Sharing the kinetic energy among the terms of the potential −1/r + 0.5 ln r + √r in two dimensions

In the continuum in two dimensions, H = −∇² + V(r) (ħ = 1, mass ½), with V(r) = −1/r + 0.5 ln r + √r. Bound the lowest level E for |m| = 1, |m| = 2 and |m| = 4 by splitting H into three one-term problems. Errors, in brackets, are relative to the kinetic energy.

Bounds are rounded outwards (lower ones down, upper ones up), and the scaled levels ε are rounded down. Errors come from the printed numbers.

Give each term a share x of T = −∇². The lowest level of a sum is at least the sum of the lowest levels, which by scaling are ε/x for −1/r, 0.5[ε − ½ ln(0.5/x)] for 0.5 ln r and x^(1/5) ε for √r. Each ε is the level for coefficients of unit size. It depends on λ, where the centrifugal term is (λ² − ¼)/r². For −1/r, ε = −1/(1 + 2λ)². Validated node counts bound ε from below in the other cases. The best shares make ⟨T⟩ equal in the pieces' own ground states. Next, λ²/r² can have its own shares y, so that a piece's kinetic part is proportional to x(−d²/dr² − 1/(4r²)) + yλ²/r², and its own λ is λ√(y/x). The best y make the pieces agree on ⟨1/r²⟩ too. Moments are uncertified, as is a piece's slack, which is its energy in the true state minus its lowest level. Errors are measured from the middle of the true level's interval.

For |m| = 1, λ = 1, and the true level has 1.952513 < E < 1.952514, ⟨T⟩ ≈ 0.908 and ⟨1/r²⟩ ≈ 0.542. With ε = −1/9, 1.38618 and 2.08626, equal shares give −0.3333 + 0.5917 + 1.6747, or E ≥ 1.933 (2.1%), and ⟨T⟩ ≈ 1.00, 0.750 and 1.00. Shares 0.349, 0.274 and 0.377 give −0.3184 + 0.5427 + 1.7165, or E ≥ 1.940 (1.4%), with ⟨T⟩ ≈ 0.912, 0.912 and 0.911, and ⟨1/r²⟩ ≈ 0.608, 0.529 and 0.504. With both kinds of share:
term | x | y | own λ | ε | level | ⟨1/r²⟩ | share of slack
−1/r | 0.23 | 0.423 | 1.3561 | −0.0725632 | −0.31549 | 0.545 | 67%
0.5 ln r | 0.3 | 0.258 | 0.92736 | 1.34313 | 0.54386 | 0.544 | 1%
√r | 0.47 | 0.319 | 0.82385 | 2.0025 | 1.72184 | 0.544 | 32%
This sums to E ≥ 1.9502 (0.25%), so y removes 82% of the error. The radial function r exp(−½(r/b)²) has ⟨H⟩ ≈ 2/b² − 0.886227/b + 0.105696 + 0.5 ln b + 1.133√b. At b = 1.5 that is 0.8889 − 0.5908 + 0.3084 + 1.3876, so E ≤ 1.995 (4.7%). The radial function r exp(−½(r/b)^1.4) has ⟨H⟩ ≈ 0.8557717/b² − 0.607358/b + 0.308833 + 0.5 ln b + 1.396939√b. At b = 0.971 that is 0.907652 − 0.625497 + 0.294119 + 1.376534, so E ≤ 1.95281 (0.033%).

For |m| = 2, λ = 2, and the true level has 2.767533 < E < 2.767534, ⟨T⟩ ≈ 0.868 and ⟨1/r²⟩ ≈ 0.160. With ε = −0.04, 1.84437 and 2.48857, equal shares give −0.1200 + 0.8208 + 1.9977, or E ≥ 2.698 (8.0%), and ⟨T⟩ ≈ 0.360, 0.750 and 1.20. Shares 0.214, 0.288 and 0.498 give −0.18692 + 0.78427 + 2.16469, or E ≥ 2.7620 (0.64%), with ⟨T⟩ ≈ 0.873, 0.868 and 0.869, and ⟨1/r²⟩ ≈ 0.175, 0.160 and 0.155. With both kinds of share:
term | x | y | own λ | ε | level | ⟨1/r²⟩
−1/r | 0.12 | 0.246 | 2.8636 | −0.0220974 | −0.184145 | 0.159
0.5 ln r | 0.29 | 0.287 | 1.9896 | 1.84054 | 0.784088 | 0.160
√r | 0.59 | 0.467 | 1.7794 | 2.40826 | 2.167074 | 0.160
This sums to E ≥ 2.76701 (0.060%), so y removes 91% of the error. The radial function r² exp(−½(r/b)^1.4) has ⟨H⟩ ≈ 1.094055/b² − 0.414232/b + 0.476467 + 0.5 ln b + 1.636762√b. At b = 1.12 that is 0.872174 − 0.369850 + 0.533131 + 1.732186, so E ≤ 2.76765 (0.013%).

For |m| = 4, λ = 4, and the true level has 3.7403362 < E < 3.7403363, ⟨T⟩ ≈ 0.915 and ⟨1/r²⟩ ≈ 0.0482. With ε = −1/81, 2.39627 and 3.08742, equal shares give −0.0370 + 1.0968 + 2.4784, or E ≥ 3.538 (22%), and ⟨T⟩ ≈ 0.111, 0.750 and 1.49. Shares 0.116, 0.273 and 0.611 give −0.10643 + 1.04685 + 2.79772, or E ≥ 3.7381 (0.24%), with ⟨T⟩ ≈ 0.917, 0.916 and 0.916, and ⟨1/r²⟩ ≈ 0.0510, 0.0486 and 0.0477. With both kinds of share:
term | x | y | own λ | ε | level | ⟨1/r²⟩
−1/r | 0.057 | 0.126 | 5.9471 | −0.0060146 | −0.105519 | 0.0483
0.5 ln r | 0.25 | 0.277 | 4.2105 | 2.43996 | 1.046693 | 0.0482
√r | 0.693 | 0.597 | 3.7126 | 3.01207 | 2.799057 | 0.0482
This sums to E ≥ 3.74023 (0.012%), so y removes 95% of the error. The radial function r⁴ exp(−½(r/b)^1.5) has ⟨H⟩ ≈ 1.9598502/b² − 0.3084556/b + 0.6067497 + 0.5 ln b + 1.8507336√b. At b = 1.46 that is 0.9194268 − 0.2112710 + 0.7959679 + 2.2362499, so E ≤ 3.740374 (0.0041%).